Casimir inequalities for a spin-(5/2, ½, 1) Heisenberg strip with three sites, one heptagon and one octagon per cell

Each cell n ∈ ℤ has spins aₙ, bₙ and cₙ of lengths 5/2, ½ and 1 (ħ = 1), and

H = Σₙ [aₙ·aₙ₊₁ + aₙ·bₙ₊₁ + cₙ·aₙ₊₂ + bₙ·cₙ₊₁].

Bound the ground-state energy per cell, e, in exact rationals by adding angular momenta.

Bounds are rounded outwards (lower ones down, upper ones up). The gap and percentages come from the printed bounds, and the one after “at most” is rounded up.

Averaged over n, let x = ⟨aₙ·aₙ₊₁⟩, y = ⟨aₙ·bₙ₊₁⟩, z = ⟨cₙ·aₙ₊₂⟩ and u = ⟨bₙ·cₙ₊₁⟩, so that e = x + y + z + u. A block here is two groups of spins, with one coupling inside each and one between them. The pairs in a group of total length A add up to [A(A + 1) − Σs(s + 1)]/2, and groups of lengths A ≥ B have a scalar product in [−B(A + 1), AB]. A block's lowest level is a linear inequality on the means, and a linear program combines these.

Single bonds give x ≥ −35/4, y ≥ −7/4, z ≥ −7/2 and u ≥ −1, so e ≥ −35/4 − 7/4 − 7/2 − 1 = −15.

Blocks of three spins:
- a₂·(a₁ + a₃) ≥ −5/2×(5 + 1), so x ≥ −15/2 (the last optimum had −35/4).
- b₂·(a₁ + c₃) ≥ −½×(7/2 + 1), so y + u ≥ −9/4 (was −11/4).
Then e = x + (y + u) + z ≥ −15/2 − 9/4 − 7/2 = −53/4 = −13.25. An optimal point is x = −15/2, y = −7/4, z = −7/2, u = −1/2.

Blocks of four spins:
- a₃·(c₁ + a₂ + a₄) ≥ −5/2×(6 + 1), so 2x + z ≥ −35/2 (was −37/2).
Then e = (1/2)(2x + z) + (y + u) + (1/2)z ≥ −35/4 − 9/4 − 7/4 = −51/4 = −12.75. An optimal point is x = −7, y = −7/4, z = −7/2, u = −1/2.

Blocks of up to five spins:
- a₃·(c₁ + a₂ + a₄ + b₄) ≥ −5/2×(13/2 + 1), so 2x + y + z ≥ −75/4 (was −77/4).
- c₂·(b₁ + a₄) ≥ −1×(3 + 1), so z + u ≥ −4.
Then e = (1/2)(2x + y + z) + (1/2)(y + u) + (1/2)(z + u) ≥ −75/8 − 9/8 − 2 = −25/2 = −12.5. An optimal point is x = −27/4, y = −7/4, z = −7/2, u = −1/2. Such blocks of six gain nothing in x, y, z and u alone.

All two-group blocks of up to six among nine consecutive spins (ordered a₁, b₁, c₁, a₂, …), with 24 unknowns, give e ≥ −11.8560 from 23 inequalities, a separate certificate that is not printed.

From above, take products of blocks in which two groups at full length are coupled to their least total spin. The projection theorem gives the moments, and a bond between blocks has their product. Periods of 1, 2 and 3 cells were searched.
- Single spins, repeated every two cells: point a₁, b₁, c₂ up and c₁, a₂, b₂ down. Then x = −25/4, y = −5/4, z = −5/2 and u = 1/2, so e ≤ −19/2 = −9.5.
- Pairs: nothing lower was found.
- Up to five spins: nothing lower was found.

Numerically, locally translation-invariant density matrices on 7 spins certify e ≥ −12.268 (2 s for the best cluster tried), and a matrix-product state of bond dimension 32 certifies e ≤ −10.928 (6 s). The gap between the rational bounds −11.8560 (from all two-group blocks) and −19/2 is 2.36, about 22% of |e| ≈ 10.928. By the numerical bounds, the rational lower bound's own error is at most 40% of that gap.

The matrix-product state has x = −6.547, y = −1.538, z = −3.068 and u = 0.225 (uncertified). Its excess over −25/2, which includes its own error, is the sum of each inequality's slack times its multiplier:

inequality | slack | multiplier | product
2x + y + z ≥ −75/4 | 1.050 | 1/2 | 0.525
y + u ≥ −9/4 | 0.937 | 1/2 | 0.469
z + u ≥ −4 | 1.157 | 1/2 | 0.579

These products, from the rounded means, add up to 1.573.

With coupling J on the u bonds, e = x + y + z + Ju. Leaving out the uncoupled pairs, the inequalities above give:

J | optimal x, y, z, u | e ≥
0 to 1 | −27/4, −7/4, −7/2, −1/2 | −12 − (1/2)J
1 to 4 | −29/4, −5/4, −3, −1 | −23/2 − J